Ising model on the bcc lattice: how to share the energy among clusters

The infinite bcc lattice consists of the integer points (x, y, z) with all three coordinates even or all odd, with metric R² = x² + y² + z². Each site has a spin σ = ±1, and H = Σ J σᵢσⱼ − Σ h σᵢ, counting each pair once, with couplings labelled by symmetry class.

class | R² | example | pairs per site
1 | 3 | (0,0,0) to (1,1,1) | 4
2 | 4 | (0,0,0) to (2,0,0) | 3
4 | 11 | (0,0,0) to (3,1,1) | 12

Bound the ground-state energy per site, E₀, for (J₁, J₂, J₄, h) = (−8, −7, 5, 44), (10, 6, 1, 85) and (4, 2, −1, 27).

With spatial averages M = ⟨σ⟩ and C = ⟨σᵢσⱼ⟩, the energy per site is E = 4J₁C₁ + 3J₂C₂ + 12J₄C₄ − hM. If a cluster's energy ε averages to E over its symmetry images, then E₀ ≥ min ε. Equal shares divide each coefficient by the number of such terms in the cluster. Optimized shares, from a linear program, move weight between terms that are congruent under the lattice's symmetries. Consistent marginals also allow differences of congruent products that are not in H, which average to zero too. Every bound is checked exactly on all states. The clusters need not be nested, and a site's letter also stands for its value.

sites | cluster | terms in M, C₁, C₂, C₄ | states up to symmetry
6 | a (0,0,0), b (2,0,0), c (0,2,0), d (2,2,0), e (1,1,1), f (1,1,3) | 6, 4, 5, 4 | 24
8 | a (0,0,0), b (0,2,0), c (−3,1,1), d (−1,1,1), e (1,1,1), f (3,1,1), g (0,0,2), k (0,2,2) | 8, 8, 7, 8 | 60
9 | a (0,−2,0), b (−2,0,0), c (0,0,0), d (2,0,0), e (0,2,0), f (−1,−1,1), g (1,−1,1), k (−1,1,1), l (1,1,1) | 9, 12, 8, 8 | 102
12 | a (0,0,0), b (2,0,0), c (0,2,0), d (2,2,0), e (1,−1,1), f (−1,1,1), g (3,1,1), k (1,3,1), l (0,0,2), m (2,0,2), o (0,2,2), p (2,2,2) | 12, 16, 12, 16 | 354
14 | a (1,1,−1), b (0,0,0), c (2,0,0), d (0,2,0), e (2,2,0), f (1,−1,1), g (−1,1,1), k (3,1,1), l (1,3,1), m (0,0,2), o (2,0,2), p (0,2,2), r (2,2,2), s (1,1,3) | 14, 24, 12, 24 | 554

The 6-site cluster can be checked by hand. The table below lists its states up to symmetry, with their sums of the terms in M, C₁, C₂, C₄, and their energies.
For (−8, −7, 5, 44), equal shares for (M, C₁, C₂, C₄) are (−22/3, −8, −21/5, 15), which gives ε₁ ≥ −2009/15. Adding −(44/3)f + (158/15)e + (31/30)(a + b + c + d) − (123/5)ef + (123/20)(ab + ac + bd + cd), which averages to 0, gives ε₁′ ≥ −277/5.
For (10, 6, 1, 85), equal shares are (−85/6, 10, 18/5, 3), which gives ε₂ ≥ −1108/15. Adding (49/6)f − (35/2)e + (7/3)(a + b + c + d) + (12/5)ef − (3/5)(ab + ac + bd + cd), which averages to 0, gives ε₂′ ≥ −131/3.
For (4, 2, −1, 27), equal shares are (−9/2, 4, 6/5, −3), which gives ε₃ ≥ −212/5. Adding (43/6)f − (43/6)e − (58/15)ef + (29/30)(ab + ac + bd + cd), which averages to 0, gives ε₃′ ≥ −61/3.

abcdef | sums of its terms | 15ε₁ | 5ε₁′ | 30ε₂ | 3ε₂′ | 10ε₃ | 3ε₃′
++++++ | 6, 4, 5, 4 | −555 | −185 | −450 | −45 | −170 | −51
+++++− | 4, 4, 3, −4 | −2009 | −277 | −536 | −117 | 136 | 21
++++−+ | 4, −4, 3, 4 | 751 | 391 | −2216 | −131 | −424 | −61
++++−− | 2, −4, 5, −4 | −955 | −277 | −1870 | −131 | −70 | −21
+++−++ | 4, 2, 1, 2 | −293 | −231 | −812 | −88 | −148 | −56
+++−+− | 2, 2, −1, −2 | −847 | −23 | −538 | −124 | 38 | −20
+++−−+ | 2, −2, −1, 2 | 533 | 185 | −1378 | −54 | −242 | −18
+++−−− | 0, −2, 1, −2 | −273 | −183 | −672 | −18 | −8 | −14
++−−++ | 2, 0, 1, 0 | −283 | −238 | −742 | −95 | −78 | −35
++−−+− | 0, 0, −1, 0 | 63 | 270 | −108 | −95 | −12 | −35
++−−−+ | 0, 0, −1, 0 | 63 | 18 | −108 | 59 | −12 | 51
++−−−− | −2, 0, 1, 0 | 157 | −50 | 958 | 131 | 102 | 19
+−−+++ | 2, 0, −3, 0 | −31 | −277 | −1174 | −131 | −126 | −61
+−−++− | 0, 0, −5, 0 | 315 | 231 | −540 | −131 | −60 | −61
+−−+−+ | 0, 0, −5, 0 | 315 | −21 | −540 | 23 | −60 | 25
+−−+−− | −2, 0, −3, 0 | 409 | −89 | 526 | 95 | 54 | −7
+−−−++ | 0, −2, 1, −2 | −273 | −245 | −672 | −102 | −8 | −14
+−−−+− | −2, −2, −1, 2 | 973 | 563 | 322 | −66 | −62 | −50
+−−−−+ | −2, 2, −1, −2 | −407 | −149 | 1162 | 172 | 218 | 120
+−−−−− | −4, 2, 1, 2 | 587 | 83 | 2588 | 280 | 212 | 52
−−−−++ | −2, −4, 5, −4 | −515 | −213 | −170 | −73 | 110 | 33
−−−−+− | −4, −4, 3, 4 | 1631 | 895 | 1184 | −1 | −64 | −39
−−−−−+ | −4, 4, 3, −4 | −1129 | −277 | 2864 | 321 | 496 | 215
−−−−−− | −6, 4, 5, 4 | 765 | 255 | 4650 | 465 | 370 | 111

For (−8, −7, 5, 44), take σ = −1 only where x ≡ 0 mod 2 (2-site cell, B2 order). Its moments (M, C₁, C₂, C₄) are (0, −1, 1, −1), so E₀ ≤ −49. The table gives a lowest state of each cluster under equal shares, and its lower bounds. Gaps, in brackets, are relative to the ordering energy (a uniformly random configuration’s energy minus this one’s), 49. An entry “same” repeats the bound to its left.

sites | lowest state | equal | optimized | marginals
6 | +++++− | −2009/15 (173%) | −277/5 (13%) | same
8 | ++−++−++ | −123 (151%) | −277/5 (13%) | same
9 | +++−−+++− | −182/3 (24%) | −375/7 (9.3%) | −49
12 | +++−++−−+++− | −203/3 (38%) | −157/3 (6.8%) | −763/15 (3.8%)
14 | −++++−−−−++++− | −387/7 (13%) | −773/15 (5.2%) | −763/15 (3.8%)

So E₀ = −49. On 6 sites equal shares pick +++++−, which, averaged over the cluster's symmetries, gives ⟨ab⟩ = 1 but ⟨ef⟩ = −1, although these are congruent. On 9 sites optimized shares still allow ++++−++−− (4/7), ++−++−−−− (1/7) and −−−−−++++ (2/7), which give ⟨abg⟩ = 1/7 but ⟨afl⟩ = −3/7.

For (10, 6, 1, 85), take σ = −1 only where x + y + z ≡ 0 mod 4 (4-site cell, D0₃ order). Its moments are (1/2, 0, 0, 0), so E₀ ≤ −85/2. Gaps, in brackets, are relative to the ordering energy, 85/2. Consistent marginals gain nothing over optimized shares on these clusters.

sites | lowest state | equal | optimized
6 | ++++−+ | −1108/15 (74%) | −131/3 (2.7%)
8 | +++−−+++ | −879/14 (48%) | −85/2
9 | ++++++−−+ | −425/9 (11%) | −85/2
12 | ++++−−−−++++ | −187/3 (47%) | −155/3 (22%)
14 | ++−−+++++−++−+ | −381/7 (28%) | −155/3 (22%)

So E₀ = −85/2. On 6 sites equal shares pick ++++−+, which gives ⟨e⟩ = −1 but ⟨f⟩ = 1.

For (4, 2, −1, 27), take σ = −1 only at (0,0,0), (−2,2,0), (3,1,1), (−2,0,2), (0,2,2), (1,−1,3), with periods (4,4,0), (4,0,4), (0,4,4) (32-site cell). Its moments are (5/8, 1/4, 1/4, 1/2), so E₀ ≤ −139/8. Gaps, in brackets, are relative to the ordering energy, 139/8.

sites | lowest state | equal | optimized | marginals
6 | ++++−+ | −212/5 (144%) | −61/3 (17%) | same
8 | +++−−+++ | −545/14 (124%) | −39/2 (12%) | same
9 | ++−++++++ | −83/3 (59%) | −39/2 (12%) | same
12 | +++−−−+++++− | −21 (21%) | −39/2 (12%) | −37/2 (6.5%)
14 | ++++−+−+++−+++ | −394/21 (8.0%) | −37/2 (6.5%) | same

So −37/2 ≤ E₀ ≤ −139/8. On 12 sites optimized shares still allow +++−+−+++−++, which gives ⟨adeklp⟩ = 0 but ⟨abekop⟩ = 1.

The linear programs for the two largest clusters took 0.2 s on 12 sites and 0.2 s on 14 sites.